A vacancy with 9 nuclei, in a field

An electron spin 1/2 has H = 300 Sᶻ + Σ A S·I (model values, MHz) with 3 × ¹⁴N (I = 1, A = 40), 3 × ¹¹B (I = 3/2, A = 24) and 3 × ¹⁴N (I = 1, A = −15). Bound the lowest energy E at M = Sᶻ + Σ Iᶻ = −8, 0 and 8.

Bounds are rounded outwards (lower ones down, upper ones up), and the pieces' minima and the coefficients in Hψ/ψ are rounded down. Gains and percentages come from the printed bounds.

A star of bonds has no sign problem, so by Perron–Frobenius each group's total spin K is maximal in the lowest state, K = (3, 9/2, 3). Give each a piece A S·K + βSᶻ − μm, with m = Sᶻ + Kᶻ. These sum to H − μM if Σβ = 300 + 2μ, and then E ≥ μM + the sum of their minima. Their lower Breit–Rabi levels are −A/4 − μm − ½√(A²(K+½)² + 2Aβm + β²), or AK/2 ± β/2 − μm in the stretched states m = ±(K+½). With μ = 0, β = (187, 113, 0) gives E ≥ −161.632 − 116.528 − 22.500 = −300.66 at every M.

Barta's bound is E ≥ min Hψ/ψ for any ψ > 0, with the off-diagonal elements made negative. View a group as 2K qubits with n up, and take ψ = Π zⁿ. To the diagonal energy, flip-flops add −Σ|A|z(2K − n)/2 with the electron up, and −Σ|A|n/(2z) with it down.

M = −8. The basis state Sᶻ = −1/2, Kᶻ = (0, −9/2, −3) gives E ≤ −(300 − 24×9/2 + 15×3)/2 = −118.5. With μ = −18 the minima are:
  A = 40, β = 161, at m = −3/2: −10 − 27 − ½√(140² − 19320 + 161²) ≥ −117.934
  A = 24, β = 153, at m = −4: −6 − 72 − ½√(120² − 29376 + 153²) ≥ −123.916
  A = −15, β = −50, at m = −5/2: 3.75 − 45 − ½√(52.5² − 3750 + 50²) ≥ −60.656
So E ≥ −117.934 − 123.916 − 60.656 + 144 = −158.506. With z = (1.25, 0.501, 0.173), Hψ/ψ is at least:
  electron up, Σn = 2: −153.393 + 45n₁ + 18.012n₂ − 6.203n₃, least at (0, 0, 2): −165.799
  electron down, Σn = 3: −58.5 − 36n₁ − 35.953n₂ − 35.853n₃, least at (3, 0, 0): −166.5
So E ≥ −166.5 by Barta. Diagonalizing 16 states certifies [−150.222, −150.221], with ⟨Kᶻ⟩ ≈ (−0.94, −3.75, −2.95).

M = 0. The basis state Sᶻ = −1/2, Kᶻ = (3, 1/2, −3) gives E ≤ −(300 + 40×3 + 24×1/2 + 15×3)/2 = −238.5. With μ = −10 the minima are:
  A = 40, β = 111.6, at m = 5/2: −10 + 25 − ½√(140² + 22320 + 111.6²) ≥ −101.592
  A = 24, β = 204.1, at m = 0: −6 − ½√(120² + 204.1²) ≥ −124.382
  A = −15, β = −35.7, at m = −7/2 (stretched): −22.5 + 17.85 − 35 ≥ −39.650
So E ≥ −101.592 − 124.382 − 39.650 = −265.624. With z = (2.1, 2.1, 1), Hψ/ψ is at least:
  electron up, Σn = 10: −465.3 + 62n₁ + 37.2n₂, least at (0, 4, 6): −316.5
  electron down, Σn = 11: −58.5 − 29.524n₁ − 17.715n₂, least at (6, 5, 0): −324.219
So E ≥ −324.219 by Barta. Diagonalizing 90 states certifies [−257.479, −257.478], with ⟨Kᶻ⟩ ≈ (2.28, 1.11, −2.95).

M = 8. The basis state Sᶻ = −1/2, Kᶻ = (3, 9/2, 1) gives E ≤ −(300 + 40×3 + 24×9/2 − 15×1)/2 = −256.5. With μ = 7.8 the minima are:
  A = 40, β = 120, at m = 5/2: −10 − 19.5 − ½√(140² + 24000 + 120²) ≥ −149.916
  A = 24, β = 66.6, at m = 4: −6 − 31.2 − ½√(120² + 12787.2 + 66.6²) ≥ −126.114
  A = −15, β = 129, at m = 3/2: 3.75 − 11.7 − ½√(52.5² − 5805 + 129²) ≥ −66.243
So E ≥ −149.916 − 126.114 − 66.243 + 62.4 = −279.873. With z = (7.71, 13.5, 24.2), Hψ/ψ is at least:
  electron up, Σn = 18: −3413.7 + 174.2n₁ + 174n₂ + 174n₃, least at (3, 9, 6): −281.1
  electron down, Σn = 19: −58.5 − 22.595n₁ − 12.889n₂ + 7.19n₃, least at (6, 9, 4): −281.311
So E ≥ −281.311 by Barta. Diagonalizing 16 states certifies [−265.5606, −265.5605], with ⟨Kᶻ⟩ ≈ (2.98, 4.48, 1.03).

Each bound's distance from the upper end of E's enclosure, relative to that end's gain below the basis state. The last two bounds optimize a log ψ that is quadratic in the n's:
M | gain | pieces | Barta | quadratic, lower | quadratic, upper
−8 | 31.721 | 26% | 51% | −150.272 (0.16%) | −150.220 (<0.01%)
0 | 18.978 | 43% | 352% | −259.76 (12%) | −257.443 (0.18%)
8 | 9.0605 | 158% | 174% | −266.52 (11%) | −265.5552 (0.058%)